Weighted Anderson clusters for a spin-½ Heisenberg strip with three sites, two triangles and one pentagon per cell

Each cell n ∈ ℤ has spins aₙ, bₙ and cₙ of length ½ (ħ = 1), and

H = Σₙ [aₙ·bₙ + aₙ·cₙ + cₙ·bₙ₊₁ + bₙ·aₙ₊₁ + bₙ·cₙ₊₁ + cₙ·aₙ₊₂].

Bound the ground-state energy per cell, e, by sharing each coupling among its copies in a finite cluster, equally and then optimally.

Gaps come from the printed, rounded bounds.

If the translates of K add up to H, then e is at least K's lowest level. All bounds are verified and rounded outwards. On the consecutive sites b₁, c₁, a₂, b₂, c₂, a₃ (written b₁…a₃), equal shares give

K = a₂·b₂ + a₂·c₂ + c₁·b₂ + (1/2) (b₁·a₂ + b₂·a₃) + b₁·c₂ + c₁·a₃.

The sectors of K begin at −2.3253 for total spin 0 (5 multiplets), −1.800 for 1 (9), −0.5 for 2 (5) and 1.5 for 3 (1). The lowest is a root of 4λ⁴ + 14λ³ + 7λ² − 13λ − 9. So e ≥ −2.326.

On c₁…c₃, equal shares give

K = (1/2) (a₂·b₂ + a₃·b₃ + a₂·c₂ + a₃·c₃ + c₁·b₂ + c₂·b₃) + b₂·a₃ + b₂·c₃ + c₁·a₃.

The sectors of K begin at −2.096 for total spin ½ (14 multiplets), −1.445 for 3/2 (14), −0.586 for 5/2 (6) and 1.5 for 7/2 (1). So e ≥ −2.096.

The lowest multiplet has ⟨a₂·c₂⟩ = −0.48 and ⟨a₃·c₃⟩ = −0.04; ⟨c₁·b₂⟩ = −0.04 and ⟨c₂·b₃⟩ = −0.48. To first order, moving part of a positive coupling to a copy with a higher mean raises the level. Optimizing and rounding gives

K = 0.5 a₂·b₂ + 0.5 a₃·b₃ + a₃·c₃ + c₁·b₂ + b₂·a₃ + b₂·c₃ + c₁·a₃.

The sectors of K begin at −1.882 for total spin ½, −1.882 for 3/2, −0.781 for 5/2 and 1.5 for 7/2. The lowest is a root of 4λ³ + 6λ² − 5λ − 4. So e ≥ −1.882. These shares leave c₂ out altogether.

Matrix-product states of bond dimension χ give e ≤ −1.364 (χ = 2), −1.479 (χ = 4), −1.556 (χ = 8), −1.579 (χ = 16), −1.586 (χ = 32) and −1.588 (χ = 48). For 11 of the 23 clusters tried, picked by their results, the table has the lower bound with equal shares, that level's total spin, and the bound with optimized shares. A gap is the distance to −1.588 as a fraction of |e| ≈ 1.588.

cluster | spins | states | equal shares | total spin | gap | optimized | gap | time
b₁…a₃ | 6 | 64 | −2.326 | 0 | 46% | −2.326 | 46% | 0.02 s
c₁…c₃ | 7 | 128 | −2.096 | ½ | 32% | −1.882 | 19% | 0.05 s
b₁…c₃ | 8 | 256 | −2.034 | 0 | 28% | −1.847 | 16% | 0.09 s
b₁…a₄ | 9 | 512 | −1.784 | ½ | 12% | −1.724 | 8.6% | 0.1 s
a₁…a₄ | 10 | 1024 | −1.773 | 1 | 12% | −1.720 | 8.3% | 0.4 s
b₁…b₄ | 10 | 1024 | −1.773 | 1 | 12% | −1.720 | 8.3% | 0.3 s
c₁…c₄ | 10 | 1024 | −1.912 | 0 | 20% | −1.824 | 15% | 0.3 s
b₁…c₄ | 11 | 2048 | −1.833 | ½ | 15% | −1.702 | 7.2% | 0.5 s
b₁…a₅ | 12 | 4096 | −1.764 | 0 | 11% | −1.689 | 6.4% | 1 s
a₁…a₅ | 13 | 8192 | −1.744 | ½ | 9.8% | −1.679 | 5.7% | 2 s
b₁…c₅ | 14 | 16384 | −1.765 | 0 | 11% | −1.654 | 4.2% | 6 s

So −1.654 ≤ e ≤ −1.588. The lower bound comes from the row b₁…c₅, whose shares are listed below. Optimized, b₁…a₄ already beats the −1.744 of 13 spins with equal shares.

On b₁…c₅, the rounded shares below, listed from left to right, prove e ≥ −1.654. At the optimum, some state of the lowest level gives all copies of a term one mean. The means are uncertified.

term | copies' means at equal shares | new shares | common mean at the optimum | trial state
aₙ·bₙ | −0.29, −0.37, −0.30, −0.45 | 0.12, 0.35, 0.41, 0.12 | −0.477 | −0.482
aₙ·cₙ | −0.10, −0.30, −0.29, −0.32 | 0.23, 0.46, 0.21, 0.1 | −0.306 | −0.310
cₙ·bₙ₊₁ | −0.44, −0.33, −0.28, −0.42 | 0.11, 0.35, 0.48, 0.06 | −0.304 | −0.310
bₙ·aₙ₊₁ | −0.65, 0.20, 0.18, 0.18 | 0.14, 0.27, 0.31, 0.28 | 0.132 | 0.129
bₙ·cₙ₊₁ | 0.08, −0.36, −0.41, −0.54 | 0.23, 0.39, 0.18, 0.2 | −0.345 | −0.307
cₙ·aₙ₊₂ | −0.46, −0.55, −0.38 | 0.19, 0.41, 0.4 | −0.352 | −0.307

Periodic rings have the uncertified energies per cell −1.3196 for 3 cells (above [−1.654, −1.588]), −1.6653 for 4 (below) and −1.4648 for 5 (above).

With coupling J on cₙ·aₙ₊₂, the cluster c₁…c₃ has these rounded best shares. The upper bounds use χ ≤ 16.

J | equal-share bound | shares of aₙ·bₙ | aₙ·cₙ | cₙ·bₙ₊₁ | e ≥ | e ≤
0.25 | −1.689 | 0.8, 0.2 | 0.4, 0.6 | 0.7, 0.3 | −1.580 | −1.41999
0.5 | −1.778 | 0.6, 0.4 | 0.2, 0.8 | 0.8, 0.2 | −1.671 | −1.458
1.5 | −2.454 | 0.5, 0.5 | 0, 1 | 1, 0 | −2.148 | −1.756
2 | −2.821 | 0.25, 0.75 | 0, 1 | 1, 0 | −2.457 | −1.982